Particular solutions in a convex hexagon

The vertices are A(0, 0), B(1, 0), C(2, 1), D(2, 2), E(1, 2) and F(0, 1), anticlockwise. Enclose the lowest eigenvalues of the continuum −∇² with hard walls.

Bounds are rounded outwards (lower ones down, upper ones up), and the relative error ε is rounded up.

In polar coordinates about a corner, with θ = 0 on the next side and continuous across the polygon, write [ν] = J_ν(2.61r) sin νθ. If ν is a multiple of 180°/angle, this vanishes on both adjacent sides. The sum u of the terms below solves −∇²u = 2.61²u exactly, and is fitted to be small on the walls. Every fit starts from an accurate finite-element estimate of the level.

corner | angle | terms | r, θ at (1, 1) | value there
A | 90° | −9.55[2] | 1.414, 45.0° | −4.1056
B | 135° | −0.03[4/3] + 8.62[8/3] − 4.14[4] | 1.000, 45.0° | 2.3035
C | 135° | −0.03[4/3] − 8.62[8/3] − 4.14[4] | 1.000, 90.0° | 2.3035
D | 90° | −9.56[2] | 1.414, 45.0° | −4.1099
E | 135° | −0.03[4/3] + 8.62[8/3] − 4.14[4] | 1.000, 45.0° | 2.3035
F | 135° | −0.03[4/3] − 8.62[8/3] − 4.14[4] | 1.000, 90.0° | 2.3035

side | u at its midpoint, corner by corner | proved bound on its size along the side
AB | 0.466 + 2.834 + 0.207 − 3.472 = 0.035 | 0.036
BC | −1.897 − 1.899 + 1.900 + 1.900 = 0.004 | 0.053
CD | 2.831 + 0.466 − 3.472 + 0.207 = 0.032 | 0.033
DE | 2.831 + 0.207 − 3.472 + 0.466 = 0.032 | 0.033
EF | −1.897 + 1.900 + 1.900 − 1.899 = 0.004 | 0.053
FA | −3.472 + 0.207 + 2.834 + 0.466 = 0.035 | 0.036

On the disc of radius 0.7 about (1, 1), the angular mean of u is 0.999 J₀(2.61r), whose square integrates to 0.999²π×0.7²(J₀² + J₁²), with J₀ = 0.324 and J₁ = 0.582 at the rim. So ‖u‖ ≥ 0.825. Then ε = (wall maximum)√area/‖u‖ ≤ 0.053√3/0.825 ≤ 0.12, and Moler–Payne puts a level between 2.61²/(1 ± ε), in [6.08, 7.75]. It is λ₁, since finite elements prove λ₂ ≥ 13.1. Longer sums, with the wavenumber refitted, give:

terms | relative error ε | lower | upper | time
24 | 0.00041 | 7.0651 | 7.0710 | 0.1 s
32 | 2.8×10⁻⁵ | 7.06786 | 7.06827 | 0.2 s
40 | 1.2×10⁻⁶ | 7.068054 | 7.068072 | 0.2 s
48 | 1.2×10⁻⁸ | 7.06806264 | 7.06806282 | 0.2 s

With one corner left out and all 40 terms placed at the others, ε is 0.015 without E (ν = 4/3), 0.014 without B (ν = 4/3), 0.014 without C (ν = 4/3), 0.014 without F (ν = 4/3), 3.7×10⁻⁷ without A (ν = 2) and 3.7×10⁻⁷ without D (ν = 2).

Higher levels are enclosed in the same way, and numbered by finite-element bounds on their neighbours.

level | the one before ≤ | the next ≥ | ε, 48 terms | enclosure
2 | 7.07 | 22.2 | 3.2×10⁻⁸ | 13.2416579 to 13.2416589
3 | 13.3 | 22.5 | 1.8×10⁻⁷ | 22.4467874 to 22.4467956
4 | 22.5 | 29.9 | 5.4×10⁻⁸ | 22.7789575 to 22.7789601